Freezing one spin at a time: a lower bound for an eight-site piece of the triangular lattice in the Hubbard model

The sites, with one orbital each, lie on a triangular grid:

   1   2   3
 4       5   6   7
               8

The 10 nearest-neighbour bonds are 1–2–3, 5–6–7–8, 1–4, 2–5, 3–5, 3–6 and 6–8. The Hamiltonian is H = −t Σ hᵢⱼ + U Σ nᵢ↑nᵢ↓, where hᵢⱼ = Σσ (c†ᵢσ cⱼσ + h.c.) hops along a bond. Here t = 1 and U = 1, so energies are in units of t.

We bound E₀, the lowest energy of this finite lattice model with eight electrons, from below using only 8×8 matrices.

Bounds are rounded outwards (lower ones down, upper ones up), unless marked “about”. Gaps and percentages come from the printed numbers.

The one-electron levels are −2.891, −1.705, −1, 0.317, 1 (twice), 1.278 and 2, so eight free electrons close a shell below a gap of 0.683. Minimizing the one-body part and the interaction separately gives about −10.56. From above, the best determinant found gives −8.4226 and a Lanczos vector of spin 0 over 4900 determinants gives E₀ ≤ −8.5456, a correlation energy of 0.1230.

Every multiplet has a state with four electrons of each spin. Write H = H↑ + H↓, where H↑ has the up spins' one-body terms and half of the interaction. The down electrons don't move in H↑ (a Falicov–Kimball model), so its minimum is found by freezing them on four sites, raising those by 0.5, and filling the lowest four levels. H↓ has the same minimum. There are 70 patterns, in 36 symmetry classes, and all were bounded in interval arithmetic in <0.01 s. These are the lowest eight and the highest two. A bond is cut if just one of its ends holds a frozen electron.

frozen on | equivalent patterns | bonds cut | moving electrons there | energy ≥
{3, 5, 6, 7} | 2 | 4 | 1.45 | −4.5135
{3, 5, 7, 8} | 1 | 6 | 1.49 | −4.5116
{3, 6, 7, 8} | 2 | 3 | 1.50 | −4.4901
{1, 3, 5, 7} | 2 | 8 | 1.46 | −4.4868
{1, 3, 6, 7} | 4 | 7 | 1.50 | −4.4560
{1, 3, 7, 8} | 2 | 7 | 1.55 | −4.4513
{2, 3, 5, 7} | 2 | 5 | 1.54 | −4.4438
{1, 3, 5, 6} | 1 | 6 | 1.61 | −4.4390
{1, 2, 4, 7} | 2 | 4 | 2.18 | −4.1322
{1, 2, 4, 6} | 1 | 6 | 2.37 | −4.0802

With {3, 5, 6, 7} frozen, the filled levels are −2.528, −1.544, −0.867 and 0.425, and the next is 1.242. Before rounding, the filled levels add up to the table's first energy, so E₀ ≥ 2×(−4.5135) = −9.0270. That closes 76% of the distance from −10.56 to the upper bound and leaves 391% of the correlation energy.

Nothing yet makes the frozen and the moving electrons share one density, as the two spins do at Sᶻ = 0 in any multiplet. Adding Σ wᵢ(nᵢ↑ − nᵢ↓) to H↑ and subtracting it from H↓ leaves H unchanged, and keeps the halves mirror images. A moving electron now pays wᵢ and a frozen one −wᵢ. The table gives mean densities per spin and site for the pattern above, each rounded on its own, and tuned values of w, with w₁ = 0.

equivalent sites | frozen | moving | trial state | w
1 | 0 | 0.58 | 0.57 | 0
2 | 0 | 0.64 | 0.65 | 0.04
3, 5 | 1 | 0.36 | 0.37 | −0.13
4 | 0 | 0.80 | 0.71 | 0.09
6 | 1 | 0.41 | 0.48 | −0.06
7, 8 | 1/2 | 0.42 | 0.43 | −0.11

lowest patterns now | bonds cut | filled levels' sum ≥ | Σw over the pattern | energy ≥
{1, 4, 6, 7} | 5 | −4.3711 | −0.08 | −4.2911
{1, 3, 4, 7} | 6 | −4.4410 | −0.15 | −4.2910
{1, 2, 4, 7} | 4 | −4.2702 | 0.02 | −4.2902
{1, 3, 4, 6} | 6 | −4.3891 | −0.1 | −4.2891
{1, 2, 6, 7} | 7 | −4.4176 | −0.13 | −4.2876
{1, 2, 3, 4} | 3 | −4.2872 | 0 | −4.2872

So E₀ ≥ 2×(−4.2911) = −8.5822, and the gap shrinks by 92%, to 30% of the correlation energy. For other U and electron numbers N the same steps give:

U | N | a lowest pattern at w = 0 | bonds cut | E₀ ≥ | with tuned w | E₀ ≤ (determinant)
−4 | 8 | {2, 4, 6, 7} | 8 | −21.702 | −21.454 | −20.019
0.5 | 8 | {3, 5, 7, 8} | 6 | −9.781 | −9.533 | −9.486
2 | 8 | {1, 3, 5, 7} | 8 | −7.647 | −7.211 | −6.318
4 | 8 | {1, 3, 5, 7} | 8 | −5.702 | −5.437 | −3.760
8 | 8 | {1, 3, 5, 7} | 8 | −3.596 | −3.460 | −1.973
16 | 8 | {1, 3, 5, 7} | 8 | −1.967 | −1.929 | −0.996
1 | 2 | {4} | 1 | −5.781 | −5.624 | −5.594
1 | 4 | {1, 4} | 1 | −9.029 | −8.717 | −8.637
1 | 6 | {2, 3, 7} | 6 | −10.243 | −10.170 | −10.044
1 | 10 | {1, 2, 3, 5, 6} | 3 | −6.224 | −5.930 | −5.656
1 | 12 | {1, 2, 3, 4, 5, 6} | 2 | −2.416 | −2.043 | −1.923
1 | 14 | {1, 2, 3, 4, 5, 6, 7} | 2 | 2.022 | 2.146 | 2.191